Raising a lower bound a few operators at a time: the π electrons of the molecule C1=NC=NCN1 with its C5–H10 bond stretched to 2.30 Å

The molecule C₃H₅N₃ (SMILES C1=NC=NCN1, with its heavy atoms numbered from the left), with its C5–H10 bond stretched from 1.10 to 2.30 Å. Bond lengths in Å: C1–N2 1.28; C3–N4 1.26; C1–N6 1.34. We keep 6 electrons in 5 localized RHF/6-31G* orbitals, and freeze the other 38. Filled in the mean field: 1 = p(N6), 2 = πx(C1–N2), 3 = π(C3–N4). Empty: 4 = π*(N2–C1–N6), 5 = π*(C3–N4).

Let a_p and b_p remove an up and a down electron from orbital p, and E_pq = a_p†a_q + b_p†b_q. Then H = Σ h_pq E_pq + ½ Σ (pq|rs) (E_pq E_rs − δ_qr E_ps) is defined by these rounded integrals, with h_pq = h_qp and (pq|rs) = (qp|rs) = (rs|pq). Any others are set to zero. That can drop small repulsion integrals, apart from their mean field, which we add to h. With that and the rounding, this H is only a model of the active space. Energies are in millihartree.
h11 = −2037, h22 = −1994, h33 = −1889, h44 = −1646, h55 = −1528, h12 = −74, h13 = 3, h14 = −10, h15 = −17, h23 = −58, h24 = −9, h25 = 21, h34 = −9, h35 = −12, h45 = −53
(11|11) = 573, (11|22) = 260, (11|33) = 215, (11|44) = 367, (11|55) = 205, (22|22) = 505, (22|33) = 247, (22|44) = 441, (22|55) = 310, (33|33) = 498, (33|44) = 221, (33|55) = 461, (44|44) = 501, (44|55) = 253, (55|55) = 507
(12|12) = 10, (13|13) = 2, (14|14) = 65, (15|15) = 3, (23|23) = 9, (24|24) = 111, (25|25) = 37, (34|34) = 8, (35|35) = 123, (45|45) = 15
(11|12) = 10, (11|14) = 94, (11|15) = 24, (11|23) = −10, (11|24) = −54, (11|25) = −11, (11|34) = 13, (11|35) = −4, (11|45) = 11, (22|13) = −10, (22|14) = −56, (22|15) = 5, (22|24) = 66, (22|25) = −64, (22|34) = 16, (22|35) = 46, (22|45) = −45, (33|12) = −7, (33|13) = 2, (33|14) = −2, (33|15) = −13, (33|23) = 13, (33|24) = 20, (33|25) = 44, (33|34) = −32, (33|35) = −60, (33|45) = 21, (44|12) = 24, (44|13) = −12, (44|14) = −43, (44|15) = 10, (44|23) = −15, (44|24) = −32, (44|25) = −54, (44|34) = 28, (44|35) = 22, (44|45) = −21, (55|12) = −13, (55|13) = −6, (55|14) = −13, (55|15) = −16, (55|23) = 28, (55|24) = 49, (55|25) = 43, (55|34) = −22, (55|35) = 17, (55|45) = 5
(12|13) = −2, (12|14) = −11, (12|23) = −4, (12|24) = −29, (12|34) = 5, (12|35) = −3, (12|45) = 5, (13|14) = 5, (13|24) = 2, (13|34) = −2, (13|35) = −9, (14|15) = 7, (14|23) = 2, (14|24) = 4, (14|25) = 11, (14|34) = −7, (14|35) = −9, (14|45) = 9, (15|23) = −3, (15|25) = −7, (15|35) = −4, (15|45) = −2, (23|24) = 12, (23|25) = 11, (23|35) = 22, (24|25) = −20, (24|34) = −12, (24|35) = 14, (24|45) = −29, (25|34) = −6, (25|35) = 7, (25|45) = 18, (34|35) = 17, (34|45) = −3, (35|45) = −16

E₀ is the lowest energy of this finite-basis H for N↑ = 3 up and N↓ = 3 down electrons. Write u_p = a_p†a_p and d_p = b_p†b_p for the occupations. ⟨H⟩ is linear in the moments, the expectation values of normal-ordered products, which make up the reduced density matrices (RDMs). As H is real, we can take the state to be real, so that a product and its adjoint have the same moment. We also average every state over exchanging up and down, so that ⟨d1⟩ = ⟨u1⟩ and so on. Minimizing ⟨H⟩ over all values of the moments that meet a chosen set of necessary conditions is a semidefinite program, and gives a lower bound (the variational 2-RDM method, or bootstrap).

The N-representability conditions that we impose are:
- Sum rules: ⟨(N↑ − 3)X⟩ = ⟨(N↓ − 3)X⟩ = 0, where X is 1, a_p†a_q or b_p†b_q.
- Box bounds: a product of occupations has a moment between 0 and 1, and any other moment is within ±0.5.
- ⟨A†A⟩ ≥ 0 for each single operator A that is a product of one or two creators or annihilators.
- The square O†O has ⟨O†O⟩ ≥ 0 for every real combination O of the operators in a chosen basis, so that their moment matrix ⟨A†B⟩ is positive semidefinite. It has a block for each way of changing N↑ and N↓, up to exchanging them: a†a (with b†b and 1), a†b, aa, ba, a†a†, a†b†, a and a†. Complete blocks give the P (pair), Q (hole pair) and G (particle–hole) conditions.

This H is small enough to diagonalize, so we do that first. To make a trial state, we take the main kets of the exact lowest state, and optimize and round their amplitudes. This trial state, which we don't normalize, gives an upper bound. In its kets, pq creates the singlet pair a_p†b_q† + a_q†b_p†, and pp creates a_p†b_p†.
ψ = 200|11 22 33⟩ − 29|11 22 55⟩ − 26|11 33 44⟩ − 10|22 33 44⟩ − 7|11 22 45⟩ − 6|11 24 33⟩ + 5|11 22 35⟩ − 5|11 23 44⟩ + 4|11 33 45⟩ − 4|11 33 55⟩ + 4|11 44 55⟩ − 3|11 22 44⟩ − 3|11 25 33⟩ + 3|11 25 34⟩ + 2|11 22 34⟩ + 2|11 24 55⟩ + 2|14 22 35⟩ − 2|14 25 33⟩ − 2|22 33 45⟩ − |11 24 35⟩ − |11 35 44⟩ − |12 33 55⟩ − |13 22 44⟩ − |13 22 55⟩
Its energy is U ≈ −7459.483, and its correlation energy, counted from its first ket, is 41. The orbitals hold 1.99, 1.96, 1.95, 0.05 and 0.05 electrons. By the gap we mean U minus the lower bound, and by a gain or loss a rise or fall of the lower bound. We also solve with complete blocks beforehand, and use that bound and E₀ to judge our progress and decide when to stop.

We start from the 108 operators that come nearest to annihilating ψ, and add 7 by a quick search that, after each solve, takes the candidate with the highest estimated gain per operator. That gives this basis:
Block a†a: all but the constant, u1, u2, u3, a4†a2, a5†a1, a5†a2, d1, d2, d3, b4†b1, b4†b2, b4†b3, b5†b1 and b5†b3
Block a†b: all but a4†b1, a4†b2, a4†b3, a5†b1, a5†b2 and a5†b3
Block aa: all but a2a1, a3a1 and a3a2
Block ba: all but b1a1, b2a1, b3a1, b1a2, b3a2, b1a3, b2a3 and b3a3
Block a†a†: all but a3†a4† and a4†a5†
Block a†b†: all but a4†b5† and a5†b4†
Block a: a4, a5
Block a†: a1†, a2†, a3†
The bound is then −7485.60.

At each step we look for single operators or small groups that would rule out the current minimizer, and shortlist them, mainly by cheap estimates that use ψ. We try each candidate by solving again, and keep the one that raises the bound most per operator. Those that we show or work through are picked afterwards: the winner, and a sample that favours large gains and violations. Choices are made before rounding, and ties or very near ties are broken arbitrarily. Gains, losses and computed bounds follow from the rounded gaps, so a very small gain or loss shows as zero. Moments, matrix entries, weights and other diagnostics are each rounded from unrounded values, so they can disagree in the last digits, or show as zero when small. Numbers are computed in floating point unless they are called proved. Proved bounds are rounded outwards, and the windows between them come from the printed numbers, as do percentages. By the minimizer we mean the optimal moments, taken near their analytic centre if they aren't unique.

The dual solution is a certificate: it writes ⟨H⟩ as the bound plus nonnegative terms, such as weighted squares. A term's slack is its value in ψ, so the slacks add up to the gap and show where the bound, or ψ, falls short. In a tight certificate, an operator's square can therefore have a large weight only if the operator nearly annihilates ψ. A certificate's split into squares isn't unique, so squares that we quote in different places can come from different splits. If a square averages to −v at the minimizer, forcing it up to zero should raise the bound by about kv²/2, where k is its stiffness. A new operator often gains more than that, since it allows other squares too. One extra solve gives the stiffness of every square: 1/k = gᵀ(∇²Φ)⁻¹g, where g is the gradient of that average with respect to the independent moments, and Φ = −μ Σ log det is the interior-point solver's barrier, summed over the blocks and scalar inequalities, at the central path's point with μ = gap/200.

Step 1. The gap is 26.12. We try 30 candidates, and show 6.
Slack in each block or other part of the certificate, leaving out any that rounds to zero: a†a 15.8, a†b 2.0, aa 0.3, ba 2.5, a†a† 0.7, a†b† 4.8.
The off-diagonal moments that lower the minimizer's energy most, relative to ψ, are ⟨a3†b3†b5a5⟩ = −0.18 (−0.14 in ψ; coefficient 246 in ⟨H⟩, counting every term with this moment), ⟨d1a1†a4⟩ = −0.017 (0.001 in ψ; coefficient 376 in ⟨H⟩) and ⟨a1†b1†b4a4⟩ = −0.09 (−0.05 in ψ; coefficient 130 in ⟨H⟩).
add | lowest eigenvector of the enlarged matrix | eigenvalue −v | eigenvector's square in ψ | k | kv²/2 | gain
a4†a2 | 0.6 b3†b5 + 0.5 b2†b4 − 0.3 b3†b4 + 0.2 a4†a2 + … | −0.029 | 0.019 | 1300 | 0.55 | 4.09
a5†a2 | 0.5 b1†b4 − 0.4 b3†b4 + 0.3 a1†a4 + 0.1 a5†a2 + … | −0.011 | 0.024 | 20000 | 1.2 | 1.32
b5†b3 | 0.5 a2†a4 + 0.4 a3†a5 + 0.4 b2†b4 + 0.2 b5†b3 + … | −0.011 | 0.032 | 15000 | 0.91 | 1.24
a4†b2 | 0.7 a1†b5 − 0.5 a2†b5 + 0.4 a2†b4 − 0.2 a4†b2 + … | −0.013 | 0.0095 | 7400 | 0.63 | 1.00
b3a3 | 0.9 b5a5 + 0.2 b5a4 + 0.2 b4a5 + 0.2 b3a3 + … | −0.033 | 0.0049 | 6300 | 3.4 | 4.76
a4†b5† | 0.5 a2†b3† + 0.5 a3†b3† + 0.4 a1†b2† + 0.2 a4†b5† + … | −0.024 | 0.017 | 6800 | 2.0 | 5.51
We keep a4†b5†, which puts a pair into π*(N2–C1–N6) and π*(C3–N4).

Step 2. The gap is 20.61. We try 29 candidates, and show 11.
The minimizer has ⟨u1u4⟩ = 0.035 (0.021 in ψ) and ⟨a1†a3†a5a4⟩ = 0.036 (0.010 in ψ; coefficient −36 in ⟨H⟩). For A = a1†a4, B = b3†b5, C = a5†a3 and D = b4†b1,
⟨A†A⟩ = ⟨u4⟩ − ⟨u1u4⟩ = 0.01254
⟨A†B⟩ = ⟨a1†b5†b3a4⟩ = −0.00529, ⟨B†B⟩ = ⟨u5⟩ − ⟨u3u5⟩ = 0.0393
⟨A†C⟩ = ⟨a1†a3†a5a4⟩ = 0.0358, ⟨B†C⟩ = ⟨a3†b3†b5a5⟩ = −0.1749, ⟨C†C⟩ = ⟨u3⟩ − ⟨u3u5⟩ = 0.957
⟨A†D⟩ = ⟨a1†b1†b4a4⟩ = −0.0928, ⟨B†D⟩ = ⟨a1†a3†a5a4⟩ = 0.0358, ⟨C†D⟩ = ⟨a1†b5†b3a4⟩ = −0.005, ⟨D†D⟩ = ⟨u1⟩ − ⟨u1u4⟩ = 0.952
So O = A − 0.7B − 0.16C + 0.12D has ⟨O†O⟩ = −0.0013, against 0.0082 in ψ.
Adding b4†b1 would give the enlarged matrix the lowest eigenvalue −0.0068, whose eigenvector's square has stiffness 20000, which suggests a gain of 0.46. It gains 0.77.
Other candidates:
add | eigenvector | −v | in ψ | k | kv²/2 | gain
1 | 0.5 a2†a5 − 0.5 b3†b5 + 0.5 b1†b4 + 0.04 + … | −0.0012 | 0.014 | 70000 | 0.05 | 0.24
u1 | 0.6 b3†b5 − 0.5 b1†b4 − 0.4 a2†a5 − 0.04 u1 + … | −0.0011 | 0.012 | 62000 | 0.04 | 0.22
u3 | 0.5 a2†a5 − 0.4 b3†b5 + 0.3 b1†b4 + 0.05 u3 + … | −0.0024 | 0.018 | 67000 | 0.19 | 0.48
a5†a2 | 0.5 b1†b4 − 0.4 a3†a4 − 0.4 b3†b4 + 0.09 a5†a2 + … | −0.0048 | 0.012 | 18000 | 0.21 | 0.45
b4†b2 | 0.6 b3†b5 + 0.6 a2†a4 − 0.2 a2†a5 + 0.2 b4†b2 + … | −0.028 | 0.015 | 7400 | 2.9 | 3.62
a4†b2, a5†b2 | 0.5 a2†b4 + 0.5 a1†b5 − 0.4 a3†b4 − 0.4 a2†b5 + … | −0.0081 | 0.0054 | 12000 | 0.39 | 0.87
a5†b2 | 0.5 a5†b4 − 0.4 a2†b2 − 0.3 a2†b5 + 0.05 a5†b2 + … | −0.0017 | 0.0075 | 18000 | 0.03 | 0.15
b3a3 | 0.9 b5a5 + 0.2 b3a3 − 0.1 b5a3 − 0.1 b3a5 + … | −0.024 | 0.0027 | 7900 | 2.3 | 3.42
a3†a4† | 0.8 a3†a5† + 0.5 a3†a4† − 0.2 a1†a3† + 0.2 a2†a4† + … | −0.0063 | 0.0020 | 25000 | 0.50 | 1.55
a4†a5† | 0.6 a1†a2† + 0.6 a2†a4† − 0.4 a1†a3† + 0.05 a4†a5† + … | −0.0011 | 0.0010 | 60000 | 0.04 | 0.13
We keep b4†b2, which moves an electron from πx(C1–N2) to π*(N2–C1–N6). To see why a2†a4 and b4†b2 go together, note that a2†a4|11 33 44⟩ = b4†b2|11 22 33⟩. These kets have amplitudes −26 and 200 in ψ, so they cancel in a2†a4 + 0.13 b4†b2. Its square averages to 0.0025 in ψ, against 0.019 for a2†a4 alone.

Step 3. The gap is 16.99. We try 31 candidates, and show 9.
Terms with most slack, taking at most one from each block: the square of a2†a5 − 0.86 a1†a5 + 0.76 u5 − 0.73 d4 + … with weight 53 has 4.7; the square of a3†b3† + 0.34 a2†b3† + 0.29 a1†b1† + 0.24 a2†b2† + … with weight 401 has 2.0; the square of b4a4 − 0.19 b5a4 − 0.19 b4a5 + 0.17 b2a2 + … with weight 247 has 1.2.
Off the diagonal, the energy is lowered most by ⟨a3†b3†b5a5⟩ = −0.176 (−0.141 in ψ; coefficient 246 in ⟨H⟩), ⟨a1†b1†b4a4⟩ = −0.09 (−0.05 in ψ; coefficient 130 in ⟨H⟩) and ⟨a2†b2†b4a4⟩ = −0.147 (−0.127 in ψ; coefficient 222 in ⟨H⟩).
The minimizer has ⟨a3†b3†b5a5⟩ = −0.176 (−0.141 in ψ; coefficient 246 in ⟨H⟩), ⟨u3d3⟩ = 0.96 and ⟨u5d5⟩ = 0.017. For O = b5a5 + 0.2 b3a3,
⟨O†O⟩ = ⟨u5d5⟩ + 0.04⟨u3d3⟩ + 0.4⟨a3†b3†b5a5⟩ = 0.0170 + 0.0384 − 0.0704 = −0.0150, against 0.0036 in ψ.
Adding b3a3 would give eigenvalue −0.025 and stiffness 10000, so we expect 3.1. It gains 4.34.
Other candidates:
add | eigenvector | −v | in ψ | k | kv²/2 | gain
1 | 0.7 b3†b5 + 0.3 u4 − 0.3 a2†a5 − 0.03 + … | −0.00075 | 0.012 | 110000 | 0.03 | 0.10
a5†a1 | 0.6 b3†b5 + 0.4 a2†a4 − 0.4 a3†a4 − 0.03 a5†a1 + … | −0.0010 | 0.0078 | 120000 | 0.06 | 0.17
d2, d3 | 0.4 d3 − 0.4 d2 + 0.4 u5 − 0.3 u4 + … | −0.022 | 0.0051 | 15000 | 3.6 | 6.78
b5†b3 | 0.7 a3†a5 + 0.5 a2†a4 − 0.3 b1†b4 + 0.2 b5†b3 + … | −0.014 | 0.0087 | 9400 | 0.92 | 1.26
a4†b2, a5†b2 | 0.5 a2†b4 − 0.5 a2†b5 + 0.4 a1†b5 − 0.4 a3†b4 + … | −0.0084 | 0.0052 | 16000 | 0.56 | 1.24
b2a1 | 0.8 b4a4 + 0.3 b5a5 − 0.3 b5a4 − 0.03 b2a1 + … | −0.00063 | 0.0049 | 180000 | 0.04 | 0.13
b2a3 | 0.8 b4a4 − 0.3 b4a5 + 0.3 b5a5 − 0.05 b2a3 + … | −0.0021 | 0.0051 | 86000 | 0.19 | 0.45
a3†a4† | 0.8 a3†a5† + 0.4 a3†a4† + 0.2 a2†a5† − 0.1 a1†a3† + … | −0.0061 | 0.0016 | 30000 | 0.56 | 1.33
We keep b3a3, which takes a pair from π(C3–N4). Note that b5a5|11 22 55⟩ = b3a3|11 22 33⟩. These kets have amplitudes −29 and 200 in ψ, so they cancel in b5a5 + 0.14 b3a3. Its square averages to 0.00066 in ψ, against 0.021 for b5a5 alone. The new certificate has b3a3 in the square of b5a5 + 0.24 b5a2 + 0.24 b2a5 + 0.18 b3a3 + …, with weight 251, and its cross terms with b3a3 supply 90 of the coefficient 246 of ⟨a3†b3†b5a5⟩ in ⟨H⟩.

Step 4. The gap is 12.65. We try 29 candidates, and show 13.
Terms with most slack: the square of a2†a4 − 0.81 b1†b4 + 0.6 b3†b5 − 0.44 a2†a5 + … with weight 117 has 1.9; the square of a3†b3† + 0.65 a2†b3† − 0.53 a2†b2† − 0.4 a4†b2† + … with weight 202 has 1.3.
(a) The minimizer has ⟨u5⟩ = 0.039 (0.024 in ψ) and ⟨a4†a5⟩ = 0.011 (0.004 in ψ; coefficient −212 in ⟨H⟩). For A = a3†a5† and B = a3†a4†,
⟨A†A⟩ = 1 − ⟨u3⟩ − ⟨u5⟩ + ⟨u3u5⟩ = 0.0017
⟨A†B⟩ = −⟨a4†a5⟩ + ⟨u3a4†a5⟩ = −0.0114, ⟨B†B⟩ = 1 − ⟨u3⟩ − ⟨u4⟩ + ⟨u3u4⟩ = 0.018
So O = A + 0.5B has ⟨O†O⟩ = −0.0052, against 0.0023 in ψ.
Adding a3†a4† would give eigenvalue −0.0060 and stiffness 40000, so we expect 0.72. It gains 1.40.
(b) The minimizer has ⟨a1†b1†b4a4⟩ = −0.083 (−0.05 in ψ; coefficient 130 in ⟨H⟩), ⟨a2†b2†b4a4⟩ = −0.135 (−0.127 in ψ; coefficient 222 in ⟨H⟩), ⟨u1d1⟩ = 0.99, ⟨u2d2⟩ = 0.97, ⟨u4d4⟩ = 0.0228 and ⟨a1†b1†b2a2⟩ = 0.01. For O = b4a4 + 0.14 b2a2 + 0.1 b1a1,
⟨O†O⟩ = ⟨u4d4⟩ + 0.0196⟨u2d2⟩ + 0.01⟨u1d1⟩ + 0.28⟨a2†b2†b4a4⟩ + 0.2⟨a1†b1†b4a4⟩ + 0.028⟨a1†b1†b2a2⟩ = 0.0228 + 0.0190 + 0.0099 − 0.0378 − 0.0166 + 0.0003 = −0.0024, against 0.0047 in ψ.
Adding b1a1 would give eigenvalue −0.0055 and stiffness 67000, so we expect 1.0. It gains 1.25.
Gains from other candidates: a4†a2 → 1.14; a5†a2 → 0.39; d3 → 0.12; b4†b1 → 0.72; b4†b3 → 0.17; b5†b3 → 1.22; a4†b2 and a5†b2 → 1.10; a4†b2, a5†b2 and a5†b3 → 1.49; a5†b2 → 0.20; b2a3 → 0.27; a4†a5† → 0.13.
We keep a3†a4†, which puts a pair into π(C3–N4) and π*(N2–C1–N6).

Step 5. The gap is 11.25. We try 29 candidates, and show 14.
(a) The minimizer has ⟨a1†b1†b4a4⟩ = −0.076 (−0.048 in ψ; coefficient 130 in ⟨H⟩), ⟨a2†b2†b4a4⟩ = −0.1352 (−0.127 in ψ; coefficient 222 in ⟨H⟩), ⟨u1d1⟩ = 0.99, ⟨u2d2⟩ = 0.97, ⟨u4d4⟩ = 0.0224 and ⟨a1†b1†b2a2⟩ = 0.01. For O = b4a4 + 0.14 b2a2 + 0.08 b1a1,
⟨O†O⟩ = ⟨u4d4⟩ + 0.0196⟨u2d2⟩ + 0.0064⟨u1d1⟩ + 0.28⟨a2†b2†b4a4⟩ + 0.16⟨a1†b1†b4a4⟩ + 0.0224⟨a1†b1†b2a2⟩ = 0.0224 + 0.0190 + 0.0063 − 0.0379 − 0.0122 + 0.0002 = −0.0022, against 0.0029 in ψ.
Adding b1a1 would give eigenvalue −0.0046 and stiffness 89000, so we expect 0.94. It gains 0.99.
(b) The minimizer has ⟨a2†b3†b5a4⟩ = −0.05 (0.00 in ψ; coefficient 56 in ⟨H⟩). For A = b2†b4, B = b3†b5, C = a4†a2 and D = a5†a3,
⟨A†A⟩ = ⟨u4⟩ − ⟨u2u4⟩ = 0.027
⟨A†B⟩ = −⟨a2†a5†a4a3⟩ = 0.0024, ⟨B†B⟩ = ⟨u5⟩ − ⟨u3u5⟩ = 0.033
⟨A†C⟩ = ⟨a2†b2†b4a4⟩ = −0.135, ⟨B†C⟩ = ⟨a2†b3†b5a4⟩ = −0.054, ⟨C†C⟩ = ⟨u2⟩ − ⟨u2u4⟩ = 0.96
⟨A†D⟩ = ⟨a2†b3†b5a4⟩ = −0.054, ⟨B†D⟩ = ⟨a3†b3†b5a5⟩ = −0.155, ⟨C†D⟩ = −⟨a2†a5†a4a3⟩ = 0.00, ⟨D†D⟩ = ⟨u3⟩ − ⟨u3u5⟩ = 0.96
So O = A + B + 0.2C + 0.2D has ⟨O†O⟩ = −0.018, against 0.0087 in ψ.
Adding a4†a2 would give eigenvalue −0.012 and stiffness 12000, so we expect 0.86. It gains 1.19.
Gains from other candidates: a5†a1 → 0.24; d3 → 0.10; b4†b1 → 0.60; b4†b3 → 0.14; b5†b3 → 1.16; a4†b2 → 0.32; a4†b2, a4†b3 and a5†b3 → 0.93; a4†b2 and a5†b2 → 0.93; a5†b3 → 0.12; b1a3 → 0.16; b2a3 → 0.25; a4†a5† → 0.09.
We keep a4†a2, which moves an electron from πx(C1–N2) to π*(N2–C1–N6). Note that b2†b4|11 33 44⟩ = a4†a2|11 22 33⟩. These kets have amplitudes −26 and 200 in ψ, so they cancel in b2†b4 + 0.13 a4†a2. Its square averages to 0.0025 in ψ, against 0.019 for b2†b4 alone.

Step 6. The gap is 10.06. We try 30 candidates, and show 8.
Off the diagonal, the energy is lowered most by ⟨a1†b1†b4a4⟩ = −0.075 (−0.048 in ψ; coefficient 130 in ⟨H⟩), ⟨d2a2†a5⟩ = 0.000 (−0.014 in ψ; coefficient −256 in ⟨H⟩) and ⟨d1a1†a4⟩ = −0.007 (0.001 in ψ; coefficient 376 in ⟨H⟩).
The minimizer has ⟨u3d3⟩ = 0.959 (0.973 in ψ). For A = a3†b3†, B = a5†b5†, C = a4†b5† and D = a5†b4†,
⟨A†A⟩ = 1 − 2⟨u3⟩ + ⟨u3d3⟩ = 0.02808
⟨A†B⟩ = ⟨a3†b3†b5a5⟩ = −0.15224, ⟨B†B⟩ = 1 − 2⟨u5⟩ + ⟨u5d5⟩ = 0.960
⟨A†C⟩ = ⟨a3†b3†b5a4⟩ = −0.0450, ⟨B†C⟩ = −⟨a4†a5⟩ + ⟨d5a4†a5⟩ = −0.003, ⟨C†C⟩ = 1 − ⟨u4⟩ − ⟨u5⟩ + ⟨u4d5⟩ = 0.95
⟨A†D⟩ = ⟨a3†b3†b5a4⟩ = −0.0450, ⟨B†D⟩ = −⟨a4†a5⟩ + ⟨d5a4†a5⟩ = −0.003, ⟨C†D⟩ = ⟨a4†b5†b4a5⟩ = 0.001, ⟨D†D⟩ = 1 − ⟨u4⟩ − ⟨u5⟩ + ⟨u4d5⟩ = 0.95
So O = A + 0.16B + 0.05C + 0.05D has ⟨O†O⟩ = −0.00040, against 0.0010 in ψ.
Adding a5†b4† would give eigenvalue −0.0017 and stiffness 40000, so we expect 0.06. It gains 0.10.
Other candidates:
add | eigenvector | −v | in ψ | k | kv²/2 | gain
u2 | 0.7 b2†b4 + 0.4 a2†a4 − 0.3 a1†a5 + 0.04 u2 + … | −0.00075 | 0.0034 | 65000 | 0.02 | 0.09
d2, d3 | 0.5 d3 − 0.4 d2 + 0.4 u5 − 0.4 u4 + … | −0.0088 | 0.0034 | 15000 | 0.58 | 2.28
a4†b2, a5†b3 | 0.6 a2†b4 − 0.6 a3†b5 − 0.3 a3†b4 − 0.2 a2†b5 + … | −0.024 | 0.0081 | 2300 | 0.66 | 1.10
a5†b3 | 0.6 a3†b5 − 0.4 a2†b4 + 0.3 a2†b2 − 0.1 a5†b3 + … | −0.0055 | 0.0083 | 7400 | 0.11 | 0.29
b1a1 | 0.9 b4a4 + 0.2 b5a5 − 0.1 b4a2 + 0.07 b1a1 + … | −0.0045 | 0.0022 | 90000 | 0.91 | 1.01
b3a2 | 0.8 b4a4 − 0.4 b5a5 − 0.3 b4a2 − 0.05 b3a2 + … | −0.0017 | 0.0042 | 110000 | 0.16 | 0.29
b1a3 | 0.9 b5a5 + 0.2 b2a5 + 0.2 b5a2 − 0.03 b1a3 + … | −0.00095 | 0.0030 | 210000 | 0.09 | 0.22
We keep d2 and d3. Note that d3|11 22 33⟩ = d2|11 22 33⟩. So this ket of ψ is annihilated by d3 − d2. Its square averages to 0.044 in ψ, against 1.0 for d3 alone. The new certificate has d2 in the square of d3 − 0.95 d2 − 0.75 b3†b5 − 0.68 d4 + …, with weight 126.

Step 7. The gap is 7.78. We try 29 candidates, and show 13.
Terms with most slack: the square of d3 − 0.95 d2 + 0.94 b2†b4 − 0.7 d4 + … with weight 95 has 1.6; the square of b5a5 + 0.61 b5a2 + 0.61 b2a5 − 0.51 b4a4 + … with weight 49 has 0.6.
(a) The minimizer has ⟨a2†b3†b4a5⟩ = 0.07 (0.01 in ψ; coefficient −24 in ⟨H⟩) and ⟨a2†b5†b4a5⟩ = 0.004 (0.000 in ψ; coefficient 72 in ⟨H⟩). For A = a2†b4, B = a5†b5, C = a3†b5 and D = a4†b2,
⟨A†A⟩ = ⟨u4⟩ − ⟨u2d4⟩ = 0.0202
⟨A†B⟩ = −⟨a2†b5†b4a5⟩ = −0.0040, ⟨B†B⟩ = ⟨u5⟩ − ⟨u5d5⟩ = 0.0029
⟨A†C⟩ = −⟨a2†b5†b4a3⟩ = −0.0024, ⟨B†C⟩ = −⟨d5a3†a5⟩ = 0.0036, ⟨C†C⟩ = ⟨u5⟩ − ⟨u3d5⟩ = 0.028
⟨A†D⟩ = −⟨a2†b2†b4a4⟩ = 0.132, ⟨B†D⟩ = −⟨a2†b5†b4a5⟩ = −0.004, ⟨C†D⟩ = −⟨a2†b3†b4a5⟩ = −0.074, ⟨D†D⟩ = ⟨u2⟩ − ⟨u2d4⟩ = 0.97
So O = A + 0.7B − 0.4C − 0.16D has ⟨O†O⟩ = −0.0056, against 0.0071 in ψ.
Adding a4†b2 would give eigenvalue −0.0070 and stiffness 14000, so we expect 0.34. It gains 0.57.
(b) The minimizer has ⟨u1u3⟩ = 0.964 (0.972 in ψ). For A = a1†a3† and B = a4†a5†,
⟨A†A⟩ = 1 − ⟨u1⟩ − ⟨u3⟩ + ⟨u1u3⟩ = 0.00041
⟨A†B⟩ = ⟨a1†a3†a5a4⟩ = 0.0276, ⟨B†B⟩ = 1 − ⟨u4⟩ − ⟨u5⟩ + ⟨u4u5⟩ = 0.96
So O = A − 0.03B has ⟨O†O⟩ = −0.00038, against 0.00038 in ψ.
Adding a4†a5† would give eigenvalue −0.00080 and stiffness 89000, so we expect 0.03. It gains 0.05.
Gains from other candidates: u1 → 0.25; u2 → 0.16; u3 → 0.09; d1 → 0.18; b4†b1 → 0.43; b4†b3 → 0.20; a4†b2, a4†b3 and a5†b3 → 1.26; a4†b2, a5†b2 and a5†b3 → 1.40; a4†b2 and a5†b3 → 1.05; b1a1 → 0.26; a5†b4† → 0.18.
We keep a4†b2, which moves an electron from πx(C1–N2) to π*(N2–C1–N6) and flips its spin. Note that a2†b4|11 33 44⟩ = −a4†b2|11 22 33⟩. These kets have amplitudes −26 and 200 in ψ, so they cancel in a2†b4 − 0.13 a4†b2. Its square averages to 0.0013 in ψ, against 0.018 for a2†b4 alone.

Step 8. The gap is 7.21. We try 25 candidates, and show 9.
(a) The minimizer has ⟨a1†b1†b4a4⟩ = −0.065 (−0.048 in ψ; coefficient 130 in ⟨H⟩), ⟨a2†b2†b4a4⟩ = −0.1296 (−0.1265 in ψ; coefficient 222 in ⟨H⟩), ⟨u1d1⟩ = 0.99, ⟨u2d2⟩ = 0.974, ⟨u4d4⟩ = 0.0204 and ⟨a1†b1†b2a2⟩ = 0.008. For O = b4a4 + 0.13 b2a2 + 0.06 b1a1,
⟨O†O⟩ = ⟨u4d4⟩ + 0.0169⟨u2d2⟩ + 0.0036⟨u1d1⟩ + 0.26⟨a2†b2†b4a4⟩ + 0.12⟨a1†b1†b4a4⟩ + 0.0156⟨a1†b1†b2a2⟩ = 0.02040 + 0.01646 + 0.00356 − 0.03370 − 0.00780 + 0.00012 = −0.00096, against 0.0019 in ψ.
Adding b1a1 would give eigenvalue −0.0027 and stiffness 53000, so we expect 0.19. It gains 0.16.
(b) The minimizer has ⟨a1†a3†a5a4⟩ = 0.034 (0.010 in ψ; coefficient −36 in ⟨H⟩) and ⟨a1†b1†b4a4⟩ = −0.065 (−0.048 in ψ; coefficient 130 in ⟨H⟩). For A = a1†a4, B = b3†b5, C = a5†a3 and D = b4†b1,
⟨A†A⟩ = ⟨u4⟩ − ⟨u1u4⟩ = 0.00636
⟨A†B⟩ = ⟨a1†b5†b3a4⟩ = −0.00511, ⟨B†B⟩ = ⟨u5⟩ − ⟨u3u5⟩ = 0.0272
⟨A†C⟩ = ⟨a1†a3†a5a4⟩ = 0.0341, ⟨B†C⟩ = ⟨a3†b3†b5a5⟩ = −0.1502, ⟨C†C⟩ = ⟨u3⟩ − ⟨u3u5⟩ = 0.967
⟨A†D⟩ = ⟨a1†b1†b4a4⟩ = −0.0649, ⟨B†D⟩ = ⟨a1†a3†a5a4⟩ = 0.0341, ⟨C†D⟩ = ⟨a1†b5†b3a4⟩ = −0.005, ⟨D†D⟩ = ⟨u1⟩ − ⟨u1u4⟩ = 0.970
So O = A − 0.7B − 0.14C + 0.1D has ⟨O†O⟩ = −0.0011, against 0.0045 in ψ.
Adding b4†b1 would give eigenvalue −0.0039 and stiffness 42000, so we expect 0.32. It gains 0.54.
Gains from other candidates: u1 → 0.21; d1 → 0.14; b4†b3 → 0.17; b5†b1 → 0.12; a5†b2 → 0.39; a5†b3 → 0.48; a5†b4† → 0.28.
We keep b4†b1, which moves an electron from p(N6) to π*(N2–C1–N6).

Step 9. The gap is 6.67. We try 28 candidates, and show 6.
Slack by part: a†a 2.9, a†b 1.2, ba 0.4, a†a† 0.1, a†b† 2.1.
Off the diagonal, the energy is lowered most by ⟨a3†b3†b5a5⟩ = −0.151 (−0.141 in ψ; coefficient 246 in ⟨H⟩), ⟨d2a2†a5⟩ = −0.005 (−0.014 in ψ; coefficient −256 in ⟨H⟩) and ⟨d1a1†a4⟩ = −0.004 (0.001 in ψ; coefficient 376 in ⟨H⟩).
add | eigenvector | −v | in ψ | k | kv²/2 | gain
u2 | 0.5 u2 + 0.4 b3†b5 − 0.3 d3 − 0.2 d2 + … | −0.0012 | 0.0024 | 80000 | 0.06 | 0.22
a5†b2 | 0.7 a2†b4 + 0.3 a1†b5 + 0.3 a5†b4 + 0.05 a5†b2 + … | −0.0024 | 0.0042 | 94000 | 0.27 | 0.38
a5†b3 | 0.7 a2†b4 − 0.6 a3†b5 − 0.2 a3†b4 + 0.2 a5†b3 + … | −0.016 | 0.0057 | 3800 | 0.49 | 0.54
b1a1 | 0.9 b4a4 + 0.4 b5a5 + 0.1 b2a2 + 0.05 b1a1 + … | −0.0022 | 0.0018 | 65000 | 0.16 | 0.12
b1a2 | 0.8 b5a5 + 0.4 b4a4 + 0.2 b3a5 − 0.02 b1a2 + … | −0.00037 | 0.0015 | 340000 | 0.02 | 0.04
a5†b4† | 0.6 a3†b3† − 0.5 a2†b2† + 0.3 a1†b1† + 0.07 a5†b4† + … | −0.0021 | 0.0018 | 56000 | 0.12 | 0.27
We keep a5†b3, which moves an electron from π(C3–N4) to π*(C3–N4) and flips its spin.

Step 10. The gap is 6.13. We try 26 candidates, and show 7.
(a) The minimizer has ⟨a1†b1†b4a4⟩ = −0.063 (−0.048 in ψ; coefficient 130 in ⟨H⟩), ⟨u4d4⟩ = 0.0191 (0.0203 in ψ), ⟨a2†b2†b4a4⟩ = −0.1294 (−0.1265 in ψ; coefficient 222 in ⟨H⟩), ⟨u1d1⟩ = 0.99, ⟨u2d2⟩ = 0.97 and ⟨a1†b1†b2a2⟩ = 0.01. For O = b4a4 + 0.13 b2a2 + 0.06 b1a1,
⟨O†O⟩ = ⟨u4d4⟩ + 0.0169⟨u2d2⟩ + 0.0036⟨u1d1⟩ + 0.26⟨a2†b2†b4a4⟩ + 0.12⟨a1†b1†b4a4⟩ + 0.0156⟨a1†b1†b2a2⟩ = 0.0191 + 0.0164 + 0.0036 − 0.0336 − 0.0076 + 0.0002 = −0.0019, against 0.0019 in ψ.
Adding b1a1 would give eigenvalue −0.0031 and stiffness 50000, so we expect 0.24. It gains 0.19.
(b) The minimizer has ⟨u3d3⟩ = 0.966 (0.973 in ψ) and ⟨a3†b3†b5a5⟩ = −0.149 (−0.141 in ψ; coefficient 246 in ⟨H⟩). For A = a3†b3†, B = a5†b5†, C = a4†b5† and D = a5†b4†,
⟨A†A⟩ = 1 − 2⟨u3⟩ + ⟨u3d3⟩ = 0.02619
⟨A†B⟩ = ⟨a3†b3†b5a5⟩ = −0.1493, ⟨B†B⟩ = 1 − 2⟨u5⟩ + ⟨u5d5⟩ = 0.964
⟨A†C⟩ = ⟨a3†b3†b5a4⟩ = −0.0447, ⟨B†C⟩ = −⟨a4†a5⟩ + ⟨d5a4†a5⟩ = −0.001, ⟨C†C⟩ = 1 − ⟨u4⟩ − ⟨u5⟩ + ⟨u4d5⟩ = 0.95
⟨A†D⟩ = ⟨a3†b3†b5a4⟩ = −0.0447, ⟨B†D⟩ = −⟨a4†a5⟩ + ⟨d5a4†a5⟩ = −0.001, ⟨C†D⟩ = ⟨a4†b5†b4a5⟩ = 0.00, ⟨D†D⟩ = 1 − ⟨u4⟩ − ⟨u5⟩ + ⟨u4d5⟩ = 0.95
So O = A + 0.15B + 0.05C + 0.05D has ⟨O†O⟩ = −0.0011, against 0.00081 in ψ.
Adding a5†b4† would give eigenvalue −0.0030 and stiffness 100000, so we expect 0.45. It gains 0.55.
Gains from other candidates: u2 → 0.34; a5†a1 → 0.17; b4†b3 → 0.19; b5†b1 → 0.11; b1a3 → 0.05.
We keep a5†b4†, which puts a pair into π*(N2–C1–N6) and π*(C3–N4).

Step 11. The gap is 5.58. We try 27 candidates, and show 6.
Terms with most slack: the square of d3 − 0.95 d2 + 0.82 b2†b4 − 0.68 d4 + … with weight 135 has 1.3; the square of a1†b1† + 0.68 a2†b2† − 0.66 a2†b5† − 0.66 a5†b2† + … with weight 67 has 0.6; the square of a2†b4 + 0.48 a4†b5 − 0.42 a3†b5 + 0.36 a5†b4 + … with weight 75 has 0.6.
add | eigenvector | −v | in ψ | k | kv²/2 | gain
a4†b3 | 0.8 a2†b4 − 0.5 a3†b5 + 0.2 a1†b5 + 0.06 a4†b3 + … | −0.0025 | 0.0015 | 55000 | 0.17 | 0.20
a4†b3, a5†b2 | 0.7 a2†b4 − 0.5 a3†b5 + 0.3 a1†b5 − 0.2 a2†b5 + … | −0.0041 | 0.0019 | 49000 | 0.41 | 0.48
a5†b1 | 0.8 a2†b4 − 0.4 a3†b5 + 0.2 a3†b3 − 0.03 a5†b1 + … | −0.00066 | 0.0030 | 120000 | 0.03 | 0.06
a5†b2 | 0.7 a2†b4 + 0.3 a1†b5 + 0.3 a4†b5 + 0.05 a5†b2 + … | −0.0019 | 0.0034 | 140000 | 0.25 | 0.25
b3a1 | 0.9 b5a5 + 0.3 b4a4 + 0.1 b3a3 − 0.019 b3a1 + … | −0.00031 | 0.0018 | 470000 | 0.02 | 0.05
a4†a5† | 0.8 a1†a3† − 0.4 a2†a4† + 0.3 a3†a5† − 0.017 a4†a5† + … | −0.00022 | 0.00014 | 110000 | <0.01 | 0.01
We keep a5†b2, which moves an electron from πx(C1–N2) to π*(C3–N4) and flips its spin.

Step 12. The gap is 5.33. We try 26 candidates.
As a check, we then solve for each operator not yet in block a†a, with these gains: the constant → 0.11; u1 → 0.18; u2 → 0.26; u3 → 0.22; a5†a1 → 0.14; a5†a2 → 0.13; d1 → 0.11; b4†b3 → 0.16; b5†b1 → 0.12; b5†b3 → 0.12.
And for each not yet in block a†b: a4†b1 → 0.02; a4†b3 → 0.23; a5†b1 → 0.06.
And for each not yet in block ba: b1a1 → 0.17; b2a1 → 0.05; b3a1 → 0.04; b1a2 → 0.05; b3a2 → 0.01; b1a3 → 0.04; b2a3 → 0.01.
The same check in block a†a† gives only gains that round to zero.
The best of these is also the best of our candidates. We keep u2, which counts the up electrons in πx(C1–N2).

Step 13. The gap is 5.07. We try 25 candidates, and show 8.
add | eigenvector | −v | in ψ | k | kv²/2 | gain
1 | 0.5 b3†b5 + 0.4 a2†a4 + 0.4 d3 − 0.4 + … | −0.00035 | 0.0010 | 680000 | 0.04 | 0.14
u1, b5†b1, b5†b3 | 0.6 a3†a5 + 0.4 b3†b5 + 0.4 b2†b4 + 0.3 a2†a5 + … | −0.0018 | 0.0025 | 81000 | 0.13 | 0.43
a5†a1 | 0.7 b3†b5 − 0.4 b1†b4 + 0.2 a2†a4 − 0.03 a5†a1 + … | −0.00065 | 0.0016 | 310000 | 0.07 | 0.16
b5†b1 | 0.5 b2†b4 − 0.4 a1†a4 + 0.3 a2†a5 − 0.023 b5†b1 + … | −0.00045 | 0.0014 | 190000 | 0.02 | 0.12
a4†b3 | 0.8 a2†b4 − 0.5 a3†b5 + 0.3 a1†b5 + 0.05 a4†b3 + … | −0.0020 | 0.0013 | 87000 | 0.17 | 0.24
b1a1 | 0.9 b4a4 + 0.2 b5a5 + 0.1 b2a2 + 0.06 b1a1 + … | −0.0027 | 0.0019 | 48000 | 0.17 | 0.16
b3a2 | 0.9 b4a4 − 0.3 b3a5 − 0.2 b5a3 − 0.03 b3a2 + … | −0.00048 | 0.0032 | 41000 | <0.01 | 0.01
a4†a5† | 0.9 a1†a3† + 0.4 a1†a4† + 0.2 a1†a2† − 0.015 a4†a5† + … | −0.00015 | 0.00012 | 260000 | <0.01 | 0.01
We keep a4†b3, which moves an electron from π(C3–N4) to π*(N2–C1–N6) and flips its spin.

Step 14. The gap is 4.83. We try 24 candidates, and show 6.
Slack by part: a†a 2.37, a†b 0.72, ba 0.38, a†a† 0.15, a†b† 1.21.
Off the diagonal, the energy is lowered most by ⟨a2†b2†b5a5⟩ = −0.045 (−0.019 in ψ; coefficient 74 in ⟨H⟩), ⟨a1†b1†b4a4⟩ = −0.062 (−0.048 in ψ; coefficient 130 in ⟨H⟩) and ⟨a3†b3†b5a5⟩ = −0.148 (−0.141 in ψ; coefficient 246 in ⟨H⟩).
add | eigenvector | −v | in ψ | k | kv²/2 | gain
1 | 0.5 b3†b5 + 0.4 a2†a4 + 0.4 d3 − 0.4 + … | −0.00031 | 0.00092 | 710000 | 0.03 | 0.14
a5†a1 | 0.7 b3†b5 − 0.5 b1†b4 + 0.2 a2†a4 − 0.03 a5†a1 + … | −0.00067 | 0.0015 | 290000 | 0.07 | 0.16
b5†b1, b5†b3 | 0.6 a3†a5 + 0.4 b3†b5 + 0.4 a2†a5 + 0.3 b2†b4 + … | −0.0016 | 0.0024 | 70000 | 0.09 | 0.26
a5†b1 | 0.6 a2†b4 − 0.5 a3†b5 − 0.3 a2†b5 − 0.03 a5†b1 + … | −0.00076 | 0.0014 | 180000 | 0.05 | 0.10
b1a1 | 0.9 b4a4 + 0.2 b5a5 + 0.1 b2a2 + 0.06 b1a1 + … | −0.0024 | 0.0018 | 54000 | 0.16 | 0.15
b1a1, b3a2, b2a3 | b4a4 + 0.1 b2a2 − 0.08 b5a3 − 0.08 b3a5 + … | −0.0036 | 0.00077 | 30000 | 0.19 | 0.28
We keep a5†a1, which moves an electron from p(N6) to π*(C3–N4).

Step 15. The gap is 4.67. We try 21 candidates, and show 9.
add | eigenvector | −v | in ψ | k | kv²/2 | gain
u1 | 0.5 b3†b5 + 0.4 d3 + 0.3 d5 − 0.2 u1 + … | −0.00043 | 0.0013 | 470000 | 0.04 | 0.15
1 | 0.5 b3†b5 + 0.4 d3 + 0.4 a2†a4 − 0.4 + … | −0.00032 | 0.00089 | 780000 | 0.04 | 0.15
d1 | 0.6 b3†b5 + 0.4 a2†a4 + 0.3 d3 − 0.2 d1 + … | −0.00049 | 0.0012 | 350000 | 0.04 | 0.15
a5†b1 | 0.7 a2†b4 − 0.4 a3†b5 − 0.3 a2†b5 − 0.03 a5†b1 + … | −0.00065 | 0.0012 | 200000 | 0.04 | 0.10
b1a1 | 0.9 b4a4 + 0.2 b5a5 + 0.1 b2a2 + 0.06 b1a1 + … | −0.0023 | 0.0017 | 60000 | 0.16 | 0.14
b1a1, b3a2, b2a3 | b4a4 + 0.1 b2a2 + 0.07 b5a5 + 0.06 b1a1 + … | −0.0035 | 0.00077 | 31000 | 0.19 | 0.27
b3a2 | 0.7 b4a4 − 0.3 b2a5 − 0.3 b5a2 − 0.01 b3a2 + … | −0.000047 | 0.0033 | 150000 | <0.01 | 0.00
b1a3 | 0.9 b5a5 + 0.3 b4a4 + 0.2 b5a3 − 0.017 b1a3 + … | −0.00026 | 0.0016 | 680000 | 0.02 | 0.04
a4†a5† | 0.9 a1†a3† + 0.4 a1†a4† + 0.2 a1†a2† − 0.016 a4†a5† + … | −0.00016 | 0.00012 | 280000 | <0.01 | 0.02
We keep u1, which counts the up electrons in p(N6).

Step 16. The gap is 4.52. We try 20 candidates, and show 10.
add | eigenvector | −v | in ψ | k | kv²/2 | gain
b1a1 | 0.9 b4a4 + 0.2 b5a5 + 0.1 b2a2 + 0.05 b1a1 + … | −0.0020 | 0.0017 | 69000 | 0.14 | 0.12
a5†a2 | 0.5 b2†b5 + 0.4 a2†a5 + 0.3 b3†b5 + 0.05 a5†a2 + … | −0.0010 | 0.0019 | 86000 | 0.04 | 0.12
a5†a2, b4†b3, b5†b1 | 0.5 b2†b5 + 0.5 a2†a5 − 0.3 b3†b4 − 0.3 a3†a4 + … | −0.0017 | 0.0023 | 34000 | 0.05 | 0.27
b5†b3 | 0.6 b3†b5 + 0.6 a3†a5 − 0.3 a1†a5 + 0.09 b5†b3 + … | −0.00082 | 0.0016 | 130000 | 0.04 | 0.11
a4†b1 | 0.8 a1†b4 + 0.4 a1†b2 + 0.3 a3†b3 − 0.05 a4†b1 + … | −0.00089 | 0.00055 | 86000 | 0.03 | 0.06
a5†b1 | 0.7 a2†b4 − 0.4 a3†b5 − 0.3 a2†b5 − 0.03 a5†b1 + … | −0.00069 | 0.0013 | 190000 | 0.05 | 0.09
b1a1, b3a2, b2a3 | b4a4 + 0.1 b2a2 + 0.08 b5a5 + 0.06 b1a1 + … | −0.0032 | 0.00069 | 34000 | 0.17 | 0.26
b1a2 | 0.9 b5a5 + 0.4 b4a4 + 0.1 b5a3 − 0.021 b1a2 + … | −0.00041 | 0.0014 | 430000 | 0.04 | 0.05
b1a3 | 0.9 b5a5 + 0.3 b4a4 + 0.1 b3a3 − 0.016 b1a3 + … | −0.00022 | 0.0016 | 700000 | 0.02 | 0.03
a4†a5† | 0.9 a1†a3† + 0.2 a1†a4† + 0.2 a1†a2† − 0.015 a4†a5† + … | −0.00014 | 0.000075 | 230000 | <0.01 | 0.01
We keep b1a1, which takes a pair from p(N6).

With 17 operators added, the bound is −7463.88 and the gap is 4.40. We stop here, because little is left to gain in this way.

To judge what completing one block would gain, we can add up kv²/2 over the negative eigenvectors that it would have at the last minimizer:
block | lowest eigenvalue | Σ kv²/2 | gain
a†a | −0.0016 | 0.10 | 0.34
a†b | −0.0011 | 0.05 | 0.16
aa | 0.0017 | 0 | 0.00
ba | −0.0021 | 0.21 | 0.33
a†a† | −0.00010 | <0.01 | 0.01
Completing every block, which gives all of P, Q and G, would leave a gap of 3.69. Adding the T1 and T2 conditions as well, ⟨O†O + OO†⟩ ≥ 0 for every cubic O, would leave 0.571.

To see which of the first 15 choices still matter, we take each out of the final basis in turn:
operators | gain when added | loss if removed now
a4†b5† | 5.51 | 0.28
b4†b2 | 3.62 | 2.75
b3a3 | 4.34 | 0.43
a3†a4† | 1.40 | 0.29
a4†a2 | 1.19 | 1.44
d2, d3 | 2.28 | 1.55
a4†b2 | 0.57 | 0.94
b4†b1 | 0.54 | 0.52
a5†b3 | 0.54 | 0.72
a5†b4† | 0.55 | 0.28
a5†b2 | 0.25 | 0.27
u2 | 0.26 | 0.26
a4†b3 | 0.24 | 0.23
a5†a1 | 0.16 | 0.17
u1 | 0.15 | 0.13

The sum-of-squares certificate for the conditions that we chose, rounded to rational numbers and verified in exact arithmetic, proves E₀ ≥ −7463.88. These are some of its main squares:
weight | operator | slack
395 | b3†b5 − 0.19 d3 + 0.19 b2†b4 − 0.19 a2†a5 + … | 0.51
236 | a2†b2† + 0.41 a2†b4† + 0.41 a4†b2† − 0.18 a2†b5† + … | 0.32
226 | a3†b3† − 0.22 a3†b5† − 0.22 a5†b3† + 0.14 a5†b5† + … | 0.08
220 | b1†b4 + 0.75 b2†b4 − 0.4 u2 − 0.39 u4 + … | 0.23
148 | d5 + 0.97 d3 − 0.76 u4 − 0.69 u2 + … | 0.59
123 | b5a5 + 0.28 b4a4 + 0.17 b5a2 + 0.17 b2a5 + … | 0.26
Since b3†b5 takes an electron from the nearly empty π*(C3–N4), it nearly annihilates ψ, and its square averages to only 0.023 there.

With the trial state, we have proved −7463.88 ≤ E₀ ≤ −7459.48, a window of 4.40, or 11% of ψ's correlation energy. Our earlier diagonalization gave E₀ ≈ −7460.05, so the lower bound is off by 3.83 and the upper by 0.57.